Counting the levels of a cored Dehnen halo

In the continuum in three dimensions, H = −½∇² + V(r) (ħ = 1, unit mass), with V(r) = −80(1 + 2r)/(1 + r)². For E = −34, −40 and −50, limit the number N(ℓ) of levels below E with angular momentum ℓ, and the total Σ(2ℓ + 1)N(ℓ).

Limits and their constants are rounded outwards to the digits shown (lower ones down, upper ones up), before being turned into whole counts; bounds on q may have an extra margin. The tables' limits and the percentages come from the printed numbers.

In t = ln r, N(ℓ) counts the levels of −d²/dt² − q below −λ², where λ = ℓ + ½ and q = r²(E − V)/0.5. At E = −34, q = −4r²(−23 − 46r + 17r²)/(1 + r)², which peaks at r ≈ 1.9 and vanishes at 3.14. As q ≤ 84.2 ≤ 9.5², only ℓ ≤ 8 can count (Hardy). Each nodal interval needs its own share of ∫q₊^p dt, where q₊ = max(q, 0) (Bargmann for p = 1, otherwise Glaser–Martin–Grosse–Thirring):
∫q₊ dt ≈ 108.9925, times 1/2, gives N ≤ 54.497/λ
∫q₊² dt ≈ 6338.3, times 3/16, gives N ≤ 1189/λ³
∫q₊⁴ dt ≈ 3.1452×10⁷, times 945/8192, gives N ≤ 3629000/λ⁷
∫√q₊ dt ≈ 17.717, times 2/π, gives N ≤ 11.28, as V is monotonic (Calogero–Cohn)
Solvable wells in t, with y ∝ r^b, give both limits. Morse's c + A(2y − y²) has ⌈(√A − √(λ² − c))/|b| − ½⌉ levels. Pöschl and Teller's c + Ay/(1 + y)² has ⌈(√(A + b²/4) − 2√(λ² − c))/b − ½⌉ levels. A negative count means none. Interval arithmetic proves:
(a) Aimed at ℓ = 6, y = (r/1.9)^(5/4) allows q ≥ −27 + 110(2y − y²), so N ≥ ⌈7.890 − 4√(λ² + 27)/5⌉.
(b) Aimed at ℓ = 0, y = (r/1.9)^(3/2) allows q ≥ −3.19 + 86(2y − y²), so N ≥ ⌈5.682 − 2√(λ² + 3.19)/3⌉.
(c) Aimed at ℓ = 6, y = (r/1.7)⁴ allows q ≤ 26.85 + 276y/(1 + y)², so N ≤ ⌈3.684 − √(λ² − 26.85)/2⌉ for λ² > 26.85.
(d) Aimed at ℓ = 0, y = r/1.9 allows q ≤ 86(2y − y²), so N ≤ ⌈8.774 − λ⌉.
The table has the three integral limits that depend on λ, which are to be rounded down, and the lettered ones, which are to be rounded up. Then come the range that all the limits prove, Calogero and Cohn's included, and the true N from a validated node count.
ℓ | p=1 | p=2 | p=4 | (a) | (b) | (c) | (d) | proved | N
0 | 108.994 | 9520 | 465000000 | 3.71 | 4.44 | none | 8.28 | 5–9 | 5
1 | 36.4 | 353 | 213000 | 3.56 | 4.12 | none | 7.28 | 5–8 | 5
2 | 21.8 | 76.1 | 5950 | 3.27 | 3.63 | none | 6.28 | 4–7 | 4
3 | 15.6 | 27.8 | 565 | 2.87 | 3.06 | none | 5.28 | 4–6 | 4
4 | 12.2 | 13.1 | 97.2 | 2.39 | 2.45 | none | 4.28 | 3–5 | 3
5 | 9.91 | 7.15 | 23.9 | 1.83 | 1.82 | 2.77 | 3.28 | 2–3 | 2
6 | 8.39 | 4.33 | 7.41 | 1.23 | 1.18 | 1.73 | 2.28 | 2 | 2
7 | 7.27 | 2.82 | 2.72 | 0.59 | 0.54 | 0.98 | 1.28 | 1 | 1
8 | 6.42 | 1.94 | 1.14 | −0.08 | −0.11 | 0.32 | 0.28 | 0–1 | 0
The total, 158, is bracketed by 5 + 15 + 20 + 28 + 27 + 22 + 26 + 15 = 158 and 9 + 24 + 35 + 42 + 45 + 33 + 26 + 15 + 17 = 246. For ℓ ≤ 8, Bargmann alone allows 944, and all the integrals 451. Numerically, as λ rises from ½, N drops at λ ≈ 2.14, 3.85, 5.45, 6.98 and 8.46. These have Σλ ≈ 26.88 and Σλ³ ≈ 1174, which are 49% and 99% of their Lieb–Thirring limits, 54.497 and 1189.

At E = −40, q = −80r²(−1 − 2r + r²)/(1 + r)², which peaks at r ≈ 1.5 and vanishes at 2.41. As q ≤ 50.42 ≤ 7.5², only ℓ ≤ 6 can count. The integrals are about 63.134, 2191.2, 3892500 and 13.335, so N ≤ 31.57/λ, 410.9/λ³, 449100/λ⁷ and 8.49.
(a) Aimed at ℓ = 0, y = (r/1.5)^(3/2) allows q ≥ −2.16 + 50(2y − y²), so N ≥ ⌈4.214 − 2√(λ² + 2.16)/3⌉.
(b) Aimed at ℓ = 4, y = (r/1.3)⁴ allows q ≤ 12.81 + 192y/(1 + y)², so N ≤ ⌈3.000 − √(λ² − 12.81)/2⌉ for λ² > 12.81.
(c) Aimed at ℓ = 0, y = (r/1.1)^(5/2) allows q ≤ 0.2 + 256y/(1 + y)², so N ≤ ⌈5.920 − 4√(λ² − 0.2)/5⌉.
ℓ | p=1 | p=2 | p=4 | (a) | (b) | (c) | proved | N
0 | 63.2 | 3290 | 57500000 | 3.17 | none | 5.75 | 4–6 | 4
1 | 21.1 | 122 | 26300 | 2.81 | none | 4.78 | 3–5 | 3
2 | 12.7 | 26.3 | 736 | 2.28 | none | 3.96 | 3–4 | 3
3 | 9.02 | 9.59 | 69.9 | 1.68 | none | 3.15 | 2–4 | 2
4 | 7.02 | 4.51 | 12.1 | 1.05 | 1.64 | 2.34 | 2 | 2
5 | 5.74 | 2.47 | 2.95 | 0.41 | 0.92 | 1.54 | 1 | 1
6 | 4.86 | 1.50 | 0.92 | −0.23 | 0.29 | 0.74 | 0 | 0
The total, 71, is bracketed by 4 + 9 + 15 + 14 + 18 + 11 = 71 and 6 + 15 + 20 + 28 + 18 + 11 = 98.

At E = −50, q = −20r²(−3 − 6r + 5r²)/(1 + r)², which peaks at r ≈ 1.0 and vanishes at 1.58. As q ≤ 20.01 ≤ 4.5², only ℓ ≤ 3 can count. The integrals are about 23.826, 326.17, 90890 and 8.0625, so N ≤ 11.92/λ, 61.16/λ³, 10490/λ⁷ and 5.14.
(a) Aimed at ℓ = 0, y = r^(3/2) allows q ≥ −1.12 + 19(2y − y²), so N ≥ ⌈2.405 − 2√(λ² + 1.12)/3⌉.
(b) Aimed at ℓ = 2, y = (r/0.87)⁴ allows q ≤ 4.33 + 80y/(1 + y)², so N ≤ ⌈1.792 − √(λ² − 4.33)/2⌉ for λ² > 4.33.
(c) Aimed at ℓ = 0, y = (r/0.83)^(5/2) allows q ≤ 0.16 + 88y/(1 + y)², so N ≤ ⌈3.286 − 4√(λ² − 0.16)/5⌉.
ℓ | p=1 | p=2 | p=4 | (a) | (b) | (c) | proved | N
0 | 23.9 | 490 | 1350000 | 1.62 | none | 3.05 | 2–4 | 2
1 | 7.95 | 18.2 | 614 | 1.18 | none | 2.13 | 2–3 | 2
2 | 4.77 | 3.92 | 17.2 | 0.59 | 1.10 | 1.32 | 1–2 | 1
3 | 3.41 | 1.43 | 1.64 | −0.04 | 0.39 | 0.51 | 0–1 | 1
The total, 20, is bracketed by 2 + 6 + 5 = 13 and 4 + 9 + 10 + 7 = 30.